A two-dimensional donor with Rashba coupling, in a Zeeman field

In effective atomic units, H = ½p² + ½(σ_xp_y − σ_yp_x) − σ_z − 1/r, with Pauli matrices σ. Enclose E, the lowest level with J_z = L_z + σ_z/2 = −1/2, in the 2D continuum.

Bounds, including intermediate ones, are rounded outwards (lower ones down, upper ones up), and each ε up to which W ≥ 0 is proved is rounded down. Gaps and percentages come from the printed numbers.

Without the attraction, H₀ has the lowest band ½p² − √((½p_y)² + (½p_x)² + 1²). At its minimum the spin lies along the field, and the energy is E₀ = −1.

Absorbing the coupling into a matrix gauge field costs at most (0.25 + 0.25)/2, so the diamagnetic inequality gives E ≥ −2 − 0.25 − 1 = −3.25. Giving 0.415p² to the attraction puts its lowest level in this sector, n = 1/2, at −2/0.83. Then the band of H₀ − 0.415p² starts at −0.5²/0.34 − 0.17·1²/0.5 = −457/425. Together, E ≥ −3.4850. From above, the trial function e^(−λr) with n, m, spin = 1/2, 0, ↓ has ⟨H⟩ = 0.5λ² − 2λ + 1, and λ = 2 gives E ≤ −1.

To prove E ≥ ε, show that H − ε has no negative eigenvalue. For a share t of the kinetic energy, write H − ε = [t(p² + λ²)/2 − 1/r] + W. The bracket is diagonal in the Sturmians, which are Coulomb functions with the common exponent λ and ⟨1/r⟩ = 1. Its entries are tλn − 1, with n = radial nodes + |m| + ½, so only the first few are negative. If W ≥ 0, then W ≥ WP(PWP)⁻¹PW for any projector P (Aronszajn), and with P on a few Sturmians that leaves a finite matrix. For one function φ, with w = ⟨s, Wφ⟩ on each Sturmian s, the determinant changes sign, so that one negative eigenvalue is lifted, if ⟨φ, Wφ⟩ + Σw²/(tλn − 1) < 0. Sturmians left out of a table have w = 0.

Take t = 0.78, λ = 1.5 and ε = −1.93. Then the band of H₀ − 0.39p² starts at −0.5²/0.44 − 0.22·1²/0.5 ≥ −1.00819. That is at least ε + tλ²/2 = −1.0525, so W ≥ 0. For the single Sturmian φ with n, m, spin = 1/2, 0, ↓,
  Wφ = [0.165/r + 0.805 + ½(σ_xp_y − σ_yp_x) − σ_z]φ.
The table has each operator's element between s and φ at λ = 1. By scaling, w is their sum with the weights 0.805/1.5 ≈ 0.53667, 0.5 and −1/1.5 ≈ −0.66667, plus 0.165 for s = φ.
s (n, m, spin) | overlap | σ_xp_y − σ_yp_x | σ_z | w | tλn − 1 | w²/(tλn − 1)
1/2, 0, ↓ | 1/2 | 0 | −1/2 | 0.76667 | −0.415 | −1.4163
3/2, 0, ↓ | −1/2 | 0 | 1/2 | −0.60167 | 0.755 | 0.47948
3/2, −1, ↑ | 0 | −√2/2 | 0 | −0.35355 | 0.755 | 0.16556
The last column and ⟨φ, Wφ⟩ = 0.76667 add up to −0.0046 < 0. That lifts the bracket's only negative entry, so E ≥ −1.93.

A mixture φ = Σ c·s does better, at t = 0.57, λ = 1.5 and ε = −1.662. Then the band of H₀ − 0.285p² starts at −1. That covers ε + tλ²/2 = −1.02075. With ⟨X⟩ for ⟨s, Xφ⟩ at λ = 1.5,
  w = ⟨s, Wφ⟩ = 0.645·n·c + 0.537⟨1⟩ + 0.5⟨σ_xp_y − σ_yp_x⟩ − ⟨σ_z⟩.
s (n, m, spin) | c | ⟨1⟩ | ⟨σ_xp_y − σ_yp_x⟩ | ⟨σ_z⟩ | w | tλn − 1 | w²/(tλn − 1)
1/2, 0, ↓ | 15 | 4.0000 | −4.9497 | −4.0000 | 8.5107 | −0.5725 | −126.52
3/2, 0, ↓ | 3 | −2.0000 | 0 | 2.0000 | −0.17150 | 0.2825 | 0.104
3/2, −1, ↑ | 7 | 7.00000 | −10.6066 | 7.00000 | −1.7718 | 0.2825 | 11.112
5/2, 0, ↓ | 0 | −2.00000 | 4.94975 | 2.00000 | −0.59913 | 1.1375 | 0.316
5/2, −1, ↑ | 0 | −4.041452 | −3.674235 | −4.041452 | 0.034075 | 1.1375 | 0.00102
Here Σ cw = 114.7 and the last column sums to −115.0. Their total is negative, so E ≥ −1.662.

Now P takes all Sturmians with n ≤ N. The upper bound is Rayleigh–Ritz's in the same shells, with its own λ, and both are checked in interval arithmetic.
N | functions | λ | t | lower | upper | gap/binding | seconds, given λ
1/2 | 1 | 1.5 | 0.78 | −1.92 | −1.00 | 1.4 | 0.009
3/2 | 3 | 1.5 | 0.57 | −1.64282 | −1.64137 | 0.0023 | 0.009
5/2 | 5 | 1.5 | 0.57 | −1.642046 | −1.641893 | 2.4e-4 | 0.009
9/2 | 9 | 1.5 | 0.57 | −1.641982893 | −1.641982864 | 4.5e-8 | 0.009
The binding energy obeys 0.641982864 ≤ E₀ − E ≤ 0.641982893, and relative gaps use its lower end. The earlier lower bounds fall short of the best upper one by 250% (diamagnetic inequality), 287% (shared kinetic energy), 45% (one-function projection) and 3.1% (mixture).

Perturbation theory from −2 adds 1 at first order, and −0.25 (|m| = 1) at second order. Its total, −1.250, is above the best upper bound by 61% of the binding energy.

At N = 5/2 and λ = 1.5, a small t leaves more Sturmians with tλn < 1, and a large t makes W ≥ 0 fail sooner:
t | 1/(tλ) | W ≥ 0 is proved up to ε = | lower
0.06 | 11.1 | −1.0675 | none found
0.1 | 6.67 | −1.1125 | none found
0.3 | 2.22 | −1.3375 | −1.64256
0.57 | 1.17 | −1.6413 | −1.642046
0.78 | 0.855 | −1.8857 | −1.886

The best Ritz function's moments (uncertified), with the first trial's in brackets, are ⟨1/r⟩ ≈ 2.69 (4.00), ⟨r⟩ ≈ 0.891 (0.500), ⟨σ_xp_y − σ_yp_x⟩ ≈ −1.39 (0) and ⟨σ_z⟩ ≈ −0.0527 (−1.00). The weights of abs(m) = 0 and 1 are 0.5264 and 0.4736.

Other levels, bounded the same way:
sector | level | lower | upper | level − E ≥ | ≤
J_z = 1/2 | 1 | −3.14906 | −3.14905 | −1.50708 | −1.50706
J_z = 3/2 | 1 | −1.27753 | −1.27752 | 0.36445 | 0.36447
J_z = −3/2 | 1 | −1.10866 | −1.10865 | 0.53332 | 0.53334

The sector's lowest level of H + gσ_z is concave in g, and its slope is the mean ⟨σ_z⟩. So the chords between lower bounds at ±g and E ≤ −1.641982864 enclose that mean.
g | lower at g | lower at −g | mean ≥ | ≤
0.3 | −1.732950652 | −1.716091200 | −0.31 | 0.25
0.03 | −1.644437043 | −1.641291992 | −0.082 | −0.023
0.003 | −1.642149920 | −1.641833511 | −0.0557 | −0.0497